Lowest energy at 8 flux quanta per cell in a hexagonal lattice with plane group p3m1

A spinless charge in the infinite plane has H = (−i∇ − A)² + V, with

V = −0.1 C₁ − 0.1 C₂
C₁ = cos x + cos y + cos(x − y)
C₂ = sin(3x − 2y) − sin(3x − y) + sin(2x − 3y) − sin(2x + y) − sin(x − 3y) + sin(x + 2y)

The coordinates are the phases bᵢ·r of the cell's reciprocal basis, so ∇² = ∂x² + ∂x∂y + ∂y², with energies in units of ħ²b₁²/2m. Reciprocal vectors G = (h, j) have integer entries, and |G|² = h² + hj + j². Lengths are in units of 1/b₁. The field B = curl A is uniform, and B times the cell's area is 2π × 8. Bound the bottom E₀ of the spectrum.

Bounds are rounded outwards (lower ones down, upper ones up) unless marked ≈, and the factors exp(−X/2) and √(1 − exp(−X)) below are rounded up. Percentages come from the printed numbers.

The cell's area is 4π²/√0.75, so B ≈ 1.102658, and without V the Landau levels are (2n + 1)B. Term by term V ≥ −(0.1×3 + 0.1×6) = −0.9, and subdividing the cell proves V ≥ v = −0.437. Hence E₀ ≥ B + v ≥ 0.665. By the diamagnetic inequality, E₀ is also at least its value with no field, which plane waves put above −0.021. To mix the two, let K = (−i∇ − A)² ≥ B and write H = 0.9K + (0.1K + V). The bracket is at least the bottom of −0.1∇² + V, which plane waves put above −0.162. So E₀ ≥ 0.9B − 0.162 ≥ 0.830, better than either.

Let P project on the lowest Landau level. It turns a wave exp(iG·r) into exp(−X/2) times a unitary, with X = |G|²/2B. These are the waves of V and V²:

wave | G² | sum of coefficients' sizes ≤ | X | exp(−X/2) ≤
C₁ | 1 | 3 | 0.4534 | 0.798
C₂ | 7 | 6 | 3.174 | 0.205
C₃ = cos(2x − y) + cos(x − 2y) + cos(x + y) | 3 | 3 | 1.36 | 0.507
C₄ = cos 2x + cos 2y + cos(2x − 2y) | 4 | 3 | 1.814 | 0.404
C₅ = sin 2x − sin 2y − sin(2x − 2y) | 4 | 3 | 1.814 | 0.404
C₆ = cos(3x − 2y) + cos(3x − y) + cos(2x − 3y) + cos(2x + y) + cos(x − 3y) + cos(x + 2y) | 7 | 6 | 3.17 | 0.205
C₇ = sin 3x − sin 3y − sin(3x − 3y) | 9 | 3 | 4.081 | 0.130
C₈ = cos(4x − 2y) + cos(2x − 4y) + cos(2x + 2y) | 12 | 3 | 5.44 | 0.066
C₉ = sin(4x − 3y) − sin(4x − y) + sin(3x − 4y) − sin(3x + y) − sin(x − 4y) + sin(x + 3y) | 13 | 6 | 5.89 | 0.053
C₁₀ = cos 4x + cos 4y + cos(4x − 4y) | 16 | 3 | 7.26 | 0.027
C₁₁ = cos(5x − 4y) + cos(5x − y) + cos(4x − 5y) + cos(4x + y) + cos(x − 5y) + cos(x + 4y) | 21 | 6 | 9.52 | 0.009
C₁₂ = cos 5x + cos 5y + cos(5x − 5y) | 25 | 3 | 11.3 | 0.004
C₁₃ = cos(6x − 3y) + cos(3x − 6y) + cos(3x + 3y) | 27 | 3 | 12.2 | 0.003
C₁₄ = cos(6x − 4y) + cos(6x − 2y) + cos(4x − 6y) + cos(4x + 2y) + cos(2x − 6y) + cos(2x + 4y) | 28 | 6 | 12.7 | 0.002

So ‖PVP‖ ≤ 0.3×0.798 + 0.6×0.205 = 0.3624. Each wave leaks out of the level with amplitude √(1 − exp(−X)), so the squared coupling to higher levels is at most (0.3×0.604 + 0.6×0.979)² ≤ 0.591. It's also at most ‖PV²P‖, and
V² = 0.045 − 0.01 C₂ + 0.02 C₃ + 0.005 C₄ − 0.02 C₅ − 0.01 C₆ − 0.02 C₇ + 0.01 C₈ + 0.01 C₉ − 0.01 C₁₀ + 0.01 C₁₁ − 0.01 C₁₂ + 0.01 C₁₃ − 0.005 C₁₄
makes that at most 0.045 + 0.06×0.205 + 0.06×0.507 + 0.015×0.404 + 0.06×0.404 + 0.06×0.205 + 0.06×0.13 + 0.03×0.066 + 0.06×0.053 + 0.03×0.027 + 0.06×0.009 + 0.03×0.004 + 0.03×0.003 + 0.03×0.002 ≤ 0.145. The two blocks of H are at least B − 0.3624 ≥ 0.7402 and 3B + v ≥ 2.8709. The 2×2 matrix with that diagonal and squared coupling 0.145 gives E₀ ≥ 0.674, which is no improvement. From above, the level's Gaussian state damps each wave by exp(−X). Centred at (0, 0)π, where C₁ ≈ 3.000 and C₂ ≈ 0, it gives E₀ ≤ 0.913.

The unitaries for (1, 0) and (0, 1) commute up to exp(±2πi × 1/8), so they reduce to 8×8 clock and shift matrices, times phases exp(iθ₁) and exp(iθ₂). Now let P keep N levels. At each θ, Ritz's method gives an upper bound. Any E < (2N + 1)B + v is a lower one if no eigenvalue falls below it on subtracting [PV²P − (PVP)²]/[(2N + 1)B + v − E] (Schur). The best state's energy is stationary in θ, so a grid of half-spacing δ misses it by at most ½Σ|V(G)|(|h| + |j|)²δ² ≈ 5.30δ², an allowance that the lower bounds include.

N | (2N + 1)B + v | E₀ ≥ | E₀ ≤ | width/(B − E₀) | allowance for θ | time
1 | 2.87 | 0.893 | 0.907 | 6.9% | 0.00028 | 1.9 s
2 | 5.08 | 0.8984 | 0.9021 | 1.8% | 0.00028 | 1.3 s
4 | 9.49 | 0.8996 | 0.9009 | 0.64% | 0.00028 | 2.4 s
8 | 18.31 | 0.89988 | 0.90019 | 0.15% | 0.00028 | 11 s

So 0.89988 ≤ E₀ ≤ 0.90019, and the lattice lowers the energy by between 0.20246 and 0.20278. The lowest level's upper bound alone finds 97% of the proved 0.20246. At other fields:

flux quanta | B | E₀ | B − E₀
0 | 0 | [−0.021, −0.020] | [0.020, 0.021]
4 | 0.5513 | [0.411, 0.413] | [0.138, 0.141]
8 | 1.102658 | [0.89988, 0.90019] | [0.20246, 0.20278]
16 | 2.2053 | [1.945, 1.946] | [0.259, 0.261]